The order of the levels of a power plus a logarithm

In the continuum in three dimensions, H = −∇² + V(r) (ħ = 1, mass ½), with V(r) = ln r − 0.2/r. A level's label starts with its number of radial nodes plus one. In what order do the lowest levels come, and how short a proof does each step have?

Bounds are rounded outwards (lower ones down, upper ones up), and each staircase's heights away from the curve that it bounds, sometimes with an extra margin. Gaps between levels come from the printed numbers.

At a fixed energy ε, w = √r times the radial function obeys w″ = Qw in the variable ln r, with Q = (ℓ + ½)² + r²(V − ε). By Sturm's theorem its zeros count the sector's levels below ε, and raising Q can only remove zeros. So a staircase above Q can prove that one level is below ε, and a staircase below Q that the next is above. The table lists consecutive levels from a validated integration, with the running number of states, not counting spin. It then gives the uncertified kinetic energy, the gap to the next level, between the middles of their intervals and relative to the lower one's kinetic energy, a separating ε, and the fewest steps found for the two staircases, with at most 60 each and round radii.

level | E between | states | ⟨T⟩ | gap | ε | steps
1s | 0.9010 and 0.9011 | 1 | 0.574 | 117% | 1.4 | 5 + 4
1p | 1.5701 and 1.5702 | 4 | 0.536 | 38% | 1.67 | 11 + 15
2s | 1.7756 and 1.7757 | 5 | 0.537 | 35% | 1.91 | 14 + 8
1d | 1.9660 and 1.9661 | 10 | 0.524 | 26% | 2.04 | 10 + 16
2p | 2.1040 and 2.1041 | 13 | 0.524 | 26% | 2.17 | 20 + 26
3s | 2.24098 and 2.24099 | 14 | 0.525 | 1.5% | – | none found
1f | 2.24872 and 2.24873 | 21 | 0.518 | 20% | 2.3 | 11 + 16
2d | 2.3523 and 2.3524 | 26 | 0.518 | 20% | 2.4 | 21 + 23
3p | 2.4556 and 2.4557 | 29 | 0.518 | – | – | –

Two of these pairs of staircases are written out below. On a step of height ±k², let a be k times its length in ln r. Then y = w′/w becomes k(y + k tanh a)/(k + y tanh a) for +k², and k(y − k tan a)/(k + y tan a) for −k². A finite first step starts w at y = k, and the last step adds a zero if it's entered with y < −k. A wall is an infinitely high step, which starts w at zero or ends the count. Each row gives the radius where a step ends, its height (proved in interval arithmetic), a, the new y and the zeros so far. The proof itself uses unrounded a and y.

For 1p < 1.67, Q = 2.25 − 0.2r − 1.67r² + r² ln r, and a staircase above Q must give at least one zero:
r | height | a | y | zeros
0.91 | 2.26 | – | 1.503 | 0
1.35 | 0.61 | 0.3080 | 1.103 | 0
1.75 | −0.51 | 0.1853 | 0.7513 | 0
2.15 | −1.5 | 0.2521 | 0.3763 | 0
2.6 | −2.36 | 0.2920 | −0.07949 | 0
4 | −3.08 | 0.7560 | −1.812 | 0
4.6 | −1.71 | 0.1828 | −2.760 | 0
5.3 | 1.13 | 0.1506 | −4.251 | 0
6.3 | 7.76 | 0.4815 | −9.469 | 0
8.9 | 41.35 | 2.222 | 7.273 | 1
∞ | wall | – | – | 1

For 2s > 1.67, Q = 0.25 − 0.2r − 1.67r² + r² ln r, and a staircase below Q must give at most one zero:
r | height | a | y | zeros
0.11 | 0.18 | – | 0.4243 | 0
0.22 | 0.05 | 0.1550 | 0.3551 | 0
0.33 | −0.12 | 0.1405 | 0.2673 | 0
0.47 | −0.38 | 0.2180 | 0.1193 | 0
0.62 | −0.7 | 0.2317 | −0.07557 | 0
0.77 | −1.05 | 0.2220 | −0.3121 | 0
0.96 | −1.52 | 0.2719 | −0.7056 | 0
1.2 | −2.14 | 0.3264 | −1.435 | 0
1.55 | −3.02 | 0.4448 | −3.733 | 0
4.3 | −5.6 | 2.415 | −0.6774 | 1
5 | −4.52 | 0.3207 | −1.547 | 1
5.7 | −2.27 | 0.1974 | −2.327 | 1
6.5 | 1.39 | 0.1548 | −3.079 | 1
7.8 | 7.47 | 0.4983 | −3.783 | 1
∞ | 22.05 | – | k ≈ 4.696 | 1

For 2s < 1.91, Q = 0.25 − 0.2r − 1.91r² + r² ln r, and a staircase above Q must give at least two zeros:
r | height | a | y | zeros
0.265 | 0.26 | – | 0.5099 | 0
0.46 | −0.03 | 0.09552 | 0.3848 | 0
0.64 | −0.41 | 0.2115 | 0.2191 | 0
0.82 | −0.84 | 0.2271 | 0.006846 | 0
1 | −1.33 | 0.2289 | −0.2614 | 0
1.25 | −1.85 | 0.3035 | −0.7314 | 0
1.55 | −2.63 | 0.3489 | −1.581 | 0
3.1 | −3.59 | 1.313 | 4.048 | 1
5.2 | −7.85 | 1.449 | −1.473 | 1
5.9 | −5.63 | 0.2997 | −2.729 | 1
6.7 | −1.44 | 0.1526 | −4.480 | 1
7.8 | 7.46 | 0.4152 | −9.583 | 1
11 | 57.09 | 2.597 | 8.299 | 2
∞ | wall | – | – | 2

For 1d > 1.91, Q = 6.25 − 0.2r − 1.91r² + r² ln r, and a staircase below Q must give no zeros:
r | height | a | y | zeros
1.6 | 2.24 | – | 1.497 | 0
2.15 | 0.52 | 0.2131 | 1.148 | 0
2.65 | −0.85 | 0.1928 | 0.7787 | 0
3.2 | −2.04 | 0.2694 | 0.3341 | 0
5.7 | −2.97 | 0.9949 | −1.787 | 0
6.8 | −0.4 | 0.1116 | −2.718 | 0
8.3 | 5.2 | 0.4545 | −3.547 | 0
∞ | 18.79 | – | k ≈ 4.335 | 0